Casimir inequalities for a spin-(½, ½, 1, ½, 1) Heisenberg strip with five sites and one square per cell

Each cell n ∈ ℤ has spins aₙ, bₙ, cₙ, dₙ and fₙ of lengths ½, ½, 1, ½ and 1 (ħ = 1), and

H = Σₙ [aₙ·bₙ + aₙ·cₙ + bₙ·dₙ + cₙ·dₙ + dₙ·fₙ + fₙ·aₙ₊₁].

Bound the ground-state energy per cell, e, in exact rationals by adding angular momenta.

Bounds and percentage ranges are rounded outwards (lower ends down, upper ends up). The gap and percentages come from the printed bounds.

Averaged over n, let x = ⟨aₙ·bₙ + bₙ·dₙ⟩/2, y = ⟨aₙ·cₙ + cₙ·dₙ⟩/2 and z = ⟨dₙ·fₙ + fₙ·aₙ₊₁⟩/2, so that e = 2x + 2y + 2z. A block here is two groups of spins, with one coupling inside each and one between them. The pairs in a group of total length A add up to [A(A + 1) − Σs(s + 1)]/2, and groups of lengths A ≥ B have a scalar product in [−B(A + 1), AB]. A block's lowest level, averaged over its images under the lattice's symmetries, is a linear inequality on the means, and a linear program combines these.

Single bonds give x ≥ −3/4, y ≥ −1 and z ≥ −1, so e ≥ −3/2 − 2 − 2 = −11/2 = −5.5.

Blocks of three spins:
- b₁·(a₁ + d₁) ≥ −½×(1 + 1), so x ≥ −1/2 (the last optimum had −3/4).
- d₁·(c₁ + f₁) ≥ −½×(2 + 1), so y + z ≥ −3/2 (was −2).
Then e = 2x + 2(y + z) ≥ −1 − 3 = −4. An optimal point is x = −1/2, y = −3/4, z = −3/4.

Blocks of four spins:
- d₁·(b₁ + c₁ + f₁) ≥ −½×(5/2 + 1), so x + y + z ≥ −7/4 (was −2).
Then e = 2(x + y + z) ≥ −7/2 = −3.5. An optimal point is x = −1/4, y = −1, z = −1/2. Such blocks of five or six gain nothing in x, y and z alone.

All two-group blocks of up to six among seven consecutive spins (ordered a₁, b₁, c₁, d₁, f₁, a₂, …), with 19 unknowns, stay at −7/2.

From above, take products of blocks in which two groups at full length are coupled to their least total spin. The projection theorem gives the moments, and a bond between blocks has their product. Periods of 1 and 2 cells were searched.
- Single spins, repeated every cell: point a₁, d₁ up and b₁, c₁, f₁ down. Then x = −1/4, y = −1/2 and z = −1/2, so e ≤ −5/2 = −2.5.
- Pairs: nothing lower was found.
- Up to five spins, repeated every cell: couple b₁ + c₁ + f₁ (spin 5/2) with a₁ + d₁ (spin 1) to total spin 3/2, pointing up, so that, for example, ⟨a₁·b₁⟩ = −7/20, ⟨a₁·c₁⟩ = −7/10, ⟨bᶻ₁⟩ = 21/50, ⟨cᶻ₁⟩ = 21/25 and ⟨aᶻ₁⟩ = −3/10. Then x = −7/20, y = −7/10 and z = (−7/10 − 63/250)/2 = −119/250, so e ≤ −763/250 = −3.052.

Numerically, locally translation-invariant density matrices on 9 spins certify e ≥ −3.4359 (0.9 s for the best cluster tried), and a matrix-product state of bond dimension 32 certifies e ≤ −3.4269 (0.5 s). The gap between the rational bounds −7/2 and −763/250 is 0.448, about 13% of |e| ≈ 3.4269. By the numerical bounds, the rational lower bound's own error is 14 to 17% of that gap.

The matrix-product state has x = −0.348, y = −0.697 and z = −0.669 (uncertified).

With coupling J on the z bonds, e = 2x + 2y + 2Jz. Other blocks then matter too:
- a₁·(b₁ + c₁) ≥ −½×(3/2 + 1), so x + y ≥ −5/4.

J | optimal x, y, z | e ≥
0 to 1 | −1/4, −1, −1/2 | −5/2 − J
1 to 4 | −1/4, −1/2, −1 | −3/2 − 2J